Ground state of 21 particles with the Coulomb repulsion 1/r in a 2D quartic trap

21 identical classical particles move in 2 dimensions, each with the energy U = ρ⁴/4 at distance ρ from the centre. Each of the 210 pairs adds v = 1/r, with r the straight-line distance. Enclose the lowest energy E₀ over all configurations.

Bounds, including the cost of any other n, are rounded outwards (lower ones down, upper ones up). Gaps come from the printed bounds.

The tangent in r² at r = 2.13 gives v ≥ 0.70422 − 0.051741r² (rounded outwards). As Σ_pairs r² ≤ 21 Σρ², each particle is left with U − 1.086561ρ² ≥ −1.1807, and E₀ ≥ 123.0. A regular 21-gon at ρ = 1.6 has the distances 0.477, 0.943, 1.388, 1.803, 2.177, 2.502, 2.771, 2.979, 3.12, 3.191. Unrounded, they give v = 2.097, 1.060, 0.7202, 0.5547, 0.4594, 0.3997, 0.3608, 0.3357, 0.3205, 0.3134, with U = 1.6384, so E₀ ≤ 173.5.

The best of 600 numerical descents (2 mirror lines), with its particles grouped by ρ, and with distances and energies from the unrounded positions:
particles | ρ | azimuths φ (°) | nearest r | ΣU | Σv within
1 | 0 | – | 0.982 | 0 | 0
6 | 0.983 | 30 90 150 210 270 330 | 0.79 to 0.81 | 1.399 | 11.157
14 | 1.67 to 1.76 | 0 25 52 77 103 128 155 180 205 232 257 283 308 335 | 0.74 to 0.76 | 30.858 | 50.019
Pairs between rows add 6.105 (1 with 2), 8.132 (1 with 3), 53.614 (2 with 3). The total, verified and rounded up, gives E₀ ≤ 161.284.

Let K(x, x′) = Σ_m K_m(ρ, ρ′) cos m(φ − φ′). If each K_m is a positive semidefinite form in a few functions of ρ, then Σ_ij K, with i = j included, is a sum of squares. Subtracting it and sharing the one-body terms among the pairs gives E₀ ≥ 210 min [v − 2K(x, x′) + W(x) + W(x′)] with W = [U − K(x, x)]/20. With functions adapted to the trial configuration above, a semidefinite program picks K at sampled positions, and the minimum is then bounded rigorously on small cells, and far out by the growth of U. Its dual, the relaxed optimum, is a pair distribution that no configuration need have. The table gives its (uncertified) particle count and mean ρ in zones cut midway between the rows above. Gaps are relative to 21a|v′(a)| = 27.6, with a = 0.762 the median nearest distance.
functions for m = 0, 1, … | relaxed optimum | lower bound | gap | seconds
3 2 1 1 1 | 1.24 at 0.28, 3.05 at 1.07, 16.71 at 1.59 | 151.54 | 35% | 5.4
4 3 2 2 1 1 1 | 1.38 at 0.38, 3.54 at 1.08, 16.08 at 1.62 | 157.17 | 15% | 6.3
6 4 4 3 3 2 2 1 1 1 1 | 0.35 at 0.32, 5.25 at 0.86, 15.4 at 1.68 | 160.553 | 2.6% | 8.5
8 6 5 5 5 4 4 3 3 2 2 2 1 1 1 1 | 0.99 at 0.01, 6.44 at 1.01, 13.57 at 1.73 | 161.202 | 0.30% | 13
10 8 8 7 7 6 6 5 5 5 4 4 3 3 3 2 2 2 1 1 1 1 | 1 at ≈0, 6.37 at 1, 13.63 at 1.73 | 161.239 | 0.16% | 32

A harmonic costs nothing on a thin ring where its own sum vanishes. On the trial's largest row, the unrounded angles give Σ_ij cos m(φ − φ′) = 0, 0.0003, 0, 2×10⁻⁵, 0, 0.09, 0, 0.16, 0, 0.0002, 0, 0.01, 0, 195 for m = 1 to 14. Of the best kernel's gap of 0.045 (with shares from unrounded values), 20% is the trial's Σ_ij K, led by m = 0 (14%). Passing from sampled positions to whole cells loses 60%, and the rest is pairs above the minimum.

The number n of particles with ρ < 0.5 is 1 in the trial and 1 in the best kernel's relaxed optimum. Once n is fixed, pairs with two, one or no particles there can have separate minima. For n = 1 a new kernel gives 20 × 0.771153 + 190 × 0.767461 ≥ 161.240. One more kernel is made for n = 0 and one for n = 2 to 21 together (87 s in all), and each n takes the best bound from any kernel, the earlier ones included:
n | E, at least
0 | 161.361
1 | 161.240
2 | 161.492
3 | 161.757
4 to 21 | 162.007
Every ground state thus has n = 1, and any other n costs at least 0.077 more. In all, 161.240 ≤ E₀ ≤ 161.284, a gap of 0.16% against the tangent's 139%.